The monomer–dimer gas on a two-dimensional net with coordination 4 and 6

The infinite net has sites A and B in each cell (r₁,r₂). The bonds are A–A(1,0), A–B, A–B(1,−1), B–B(1,0), B–B(0,1) and their translates, where a bare letter means cell 0. Dimers cover bonds, no two sharing a site, with activity z = 2. Bound the pressure p = lim (ln Z)/N per site.

Bounds are rounded outwards (lower ones down, upper ones up). Gaps and percentages come from the printed numbers.

By Heilmann–Lieb the matching polynomial's roots are real, with squares x ≤ 4(6 − 1) = 20. So p is the mean of g(x) = ½ ln(1 + 2x), whose derivatives alternate in sign. By Godsil, ⟨xᵏ⟩ counts closed walks of length 2k on the tree of self-avoiding paths.

From A, the paths of 1, 2, … steps number 4, 16, 72, 292, 1164, and the closed walks of 2, 4, … steps 4, 4² + 2×3 + 2×5 = 32, 4³ + 2×4×16 + 2×3² + 2×5² + 72 = 332, then 3948 and 50860.
From B, the paths of 1, 2, … steps number 6, 26, 106, 406, 1582, and the closed walks of 2, 4, … steps 6, 6² + 2×3 + 4×5 = 62, 6³ + 2×6×26 + 2×3² + 4×5² + 106 = 752, then 9858 and 135320.
With six rings of 4 bonds per cell, the mean first departs from that on the tree of all non-reversing paths at k = 4: 6927 − 8×6/2 = 6903.

For k = 0, 1, …, the moments mₖ = ⟨xᵏ⟩ begin 1, 5, 47, 542, 6903, 93090, 1302110, 18678140. The means of (20 − x)xᵏ begin 15, 53, 398, 3937, 44970, 559690.

A Gauss, Radau or Lobatto rule replaces the spectrum by a few weighted nodes with the same moments up to order K, fixing none, one or both ends of x's range as nodes. The others are the roots of a polynomial that is orthogonal under the weight which vanishes at those ends. The rule integrates a Hermite interpolant of g, whose remainder has one sign, so rules with a node at 0 give lower bounds and the others upper bounds.
K = 1: Lobatto gives (3/4) g(0) + (1/4) g(20), so p ≥ 0.464.
   Gauss gives g(5), so p ≤ 1.199.
K = 2: Radau gives (22/47) g(0) + (25/47) g(47/5), so p ≥ 0.794.
   Radau gives (225/247) g(53/15) + (22/247) g(20) ≈ 0.9509 + 0.1654, so p ≤ 1.117.
K = 3: Lobatto gives 0.3971 g(0) + 0.56505 g(398/53) + 0.03784 g(20) ≈ 0 + 0.78366 + 0.07026, so p ≥ 0.853.
   Gauss, from the roots of 22x² − 307x + 501, gives 0.6942 g(1.887) + 0.3058 g(12.07) ≈ 0.543 + 0.493, so p ≤ 1.036.
K = 4: Radau, from the roots of 501x² − 9041x + 30677, gives 0.2940 g(0) + 0.5055 g(4.530) + 0.2005 g(13.52) ≈ 0 + 0.5835 + 0.3342, so p ≥ 0.917.
   Radau, from the roots of 109x² − 1309x + 1733, gives 0.6291 g(1.515) + 0.35469 g(10.494) + 0.0162377 g(20) ≈ 0.4384 + 0.5481 + 0.0301, so p ≤ 1.017.
K = 5: Lobatto, from the roots of 50257x² − 816484x + 2398091, gives 0.2648 g(0) + 0.4875 g(3.849) + 0.2408 g(12.40) + 0.006927 g(20) ≈ 0 + 0.527 + 0.391 + 0.013, so p ≥ 0.931.
   Gauss, from the roots of 9019x³ − 200301x² + 1076170x − 855001, gives 0.49935 g(0.9579) + 0.35721 g(6.893) + 0.143438 g(14.3582) ≈ 0.2672 + 0.4811 + 0.2432, so p ≤ 0.992.
K = 6: Radau, from the roots of 122143x³ − 3213393x² + 23610826x − 42240589, gives 0.2134 g(0) + 0.4194 g(2.646) + 0.2581 g(8.784) + 0.1091 g(14.88) ≈ 0 + 0.3857 + 0.3770 + 0.1869, so p ≥ 0.949.
   Radau, from the roots of 4233333x³ − 86645243x² + 416601326x − 284113039, gives 0.4605 g(0.8144) + 0.36215 g(6.0640) + 0.17447 g(13.589) + 0.002899 g(20) ≈ 0.2225 + 0.4662 + 0.2912 + 0.0054, so p ≤ 0.986.

Gaps are relative to the last row's midpoint, p ≈ 0.967, and some odd K are skipped.
K | p ≥ | p ≤ | gap/p
6 | 0.949 | 0.986 | 3.8%
7 | 0.953 | 0.977 | 2.5%
8 | 0.960 | 0.975 | 1.6%
10 | 0.9641 | 0.9699 | 0.60%
12 | 0.9656 | 0.9681 | 0.26%
These rules and 12 exact moments took 1 s. The Mayer series begins 5 − 47 + 2168/3 − 13806 ≈ −13125, with growing terms. At K = 8, knowing only x ≤ 40 gives p ≤ 0.976, and having no ceiling p ≤ 0.977, which multiply the gap by 1.1 and 1.1.

The covered share of the sites is ρ = ⟨zx/(1 + zx)⟩. Its derivatives in x alternate too, and the rules without the top node are Padé approximants. These are the first few.
ρ ≤ 5z/(1 + 5z) ≤ 0.9091
ρ ≥ 25z/(5 + 47z) ≥ 0.5050
ρ ≤ (110z + 501z²)/(22 + 307z + 501z²) ≤ 0.8425
ρ ≥ (2505z + 21658z²)/(501 + 9041z + 30677z²) ≥ 0.6486
ρ ≤ (45095z + 577612z² + 855001z³)/(9019 + 200301z + 1076170z² + 855001z³) ≤ 0.7998
K = 12 gives 0.742 ≤ ρ ≤ 0.754. The Bethe approximation, which ignores rings, gives p ≈ 0.9640, and that lies 0.17% of p below the lower bound.